The ¹L terms of f⁴ with a reversed quadrupole force: a test of Hund's first rule by pair counting

Four electrons occupy the 14 states of one l = 3 shell, without spin–orbit coupling. They interact with the Slater–Condon parameters F₂ = −20, F₄ = 9 and F₆ = 1 (F₂ = F²/225, F₄ = F⁴/1089, F₆ = F⁶/7361.64, and F⁰ is dropped). Bound E, the lowest of the two ¹L terms, and compare it with the term that Hund's rules pick.

Bounds are rounded outwards (lower ones down, upper ones up). Gaps and percentages come from the printed numbers.

H = Σ V_λ n_λ, where n_λ counts the pairs of orbital angular momentum λ, and the V_λ for λ = 0, 1, … are
¹S: 60 F₂ + 198 F₄ + 1716 F₆ = 2298
³P: 45 F₂ + 33 F₄ − 1287 F₆ = −1890
¹D: 19 F₂ − 99 F₄ + 715 F₆ = −556
³F: −10 F₂ − 33 F₄ − 286 F₆ = −383
¹G: −30 F₂ + 97 F₄ + 78 F₆ = 1551
³H: −25 F₂ − 51 F₄ − 13 F₆ = 28
¹I: 25 F₂ + 9 F₄ + F₆ = −418
Hund's term ⁵I occurs once and contains the determinant with m = 3, 2, 1, 0 up. That has n₁ = 3/7, n₃ = 5/3 and n₅ = 82/21, so E(⁵I) = −1339.

Minimizing ⟨H⟩ over mean n_λ ≥ 0, under conditions that every state obeys, bounds E from below. Of the 6 pairs, spin 0 makes Y = n₁ + n₃ + n₅ = S(S + 1)/2 + 3·4·2/8 = 3 triplets. L = 8 fixes X = 2 n₁ + 6 n₂ + 12 n₃ + 20 n₄ + 30 n₅ + 42 n₆ at 72 + 4·2·12 = 168. So E ≥ −4458, at n₁ = 12/7, n₅ = 9/7 and n₆ = 3. The squares of the charge and spin multipoles of rank k ≤ 6 can't be negative: G_k = 4 + 2 Σ R_k n_λ ≥ 0 and G′_k = 12 + 2 (Σ_(λ odd) − 3 Σ_(λ even)) R_k n_λ ≥ 0, with the 6j symbol R_k = 7(−1)^λ{3 3 λ; 3 3 k}. With v particles unpaired (the seniority), the quasi-spin Casimir gives n₀ = (4 − v)(12 − v)/28. Only v = 4 occurs here, so n₀ = 0.

Each step imposes the violated condition that raises the bound most.
1. G′₁ = 12 + (36 n₀ − 11 n₁ + 27 n₂ − 6 n₃ + 6 n₄ + 3 n₅ − 27 n₆)/6 is −4 there. Imposing G′₁ ≥ 0 gives E ≥ −3682, at n₁ = 9/7, n₂ = 1/3, n₅ = 12/7 and n₆ = 8/3.
Now all 12 hold. The linear program's multipliers give a certificate, in which no term after the first is negative in this sector. Using Σ n_λ = 6,
H = −3682 + 2877 n₀ + 822 n₃ + (6160/3) n₄ + 194 G′₁ + 104 (Y − 3) + (157/3) (X − 168) ≥ −3682.

The best ¹L vector in 5 determinants, with n_λ ≈ 0, 0, 0.50, 1.20, 0.39, 1.80, 2.11, gives E ≤ −964. Its excess of 2718 over −3682 comes from the certificate's terms (multiplier times value in the unrounded state), led by 822·1.20 for n₃ (36%), 194·4.82 for G′₁ (34%) and (6160/3)·0.389 for n₄ (29%). The other 1% is rounding. The linear program (2 ms) leaves a gap of 725% of 375, that vector's distance to ⁵I. For O cubic in the fermion operators, O†O + OO† ≥ 0 has no three-body part. These T1 and T2 conditions (80 ms) raise the bound to −2884 (gap 512%).
So −1545 ≤ E − E(⁵I) ≤ 375, with the lower bound from the run with T1 and T2, whose own certificate isn't printed. That leaves their order unproved.

Lower and upper bounds on the lowest term of each of these types, measured from ⁵I:
term | how many | linear program | + T1, T2 | at most
¹S | 2 | −5723 | −5172 | −4648
¹D | 4 | −5700 | −4968 | −3826
¹F | 1 | −5483 | −4692 | 189
¹G | 4 | −5065 | −4346 | −2704
¹H | 2 | −4541 | −3901 | −2011
¹I | 3 | −3913 | −3347 | −765
¹K | 1 | −3181 | −2557 | 1905
¹L | 2 | −2343 | −1545 | 375
¹N | 1 | −355 | 1063 | 1065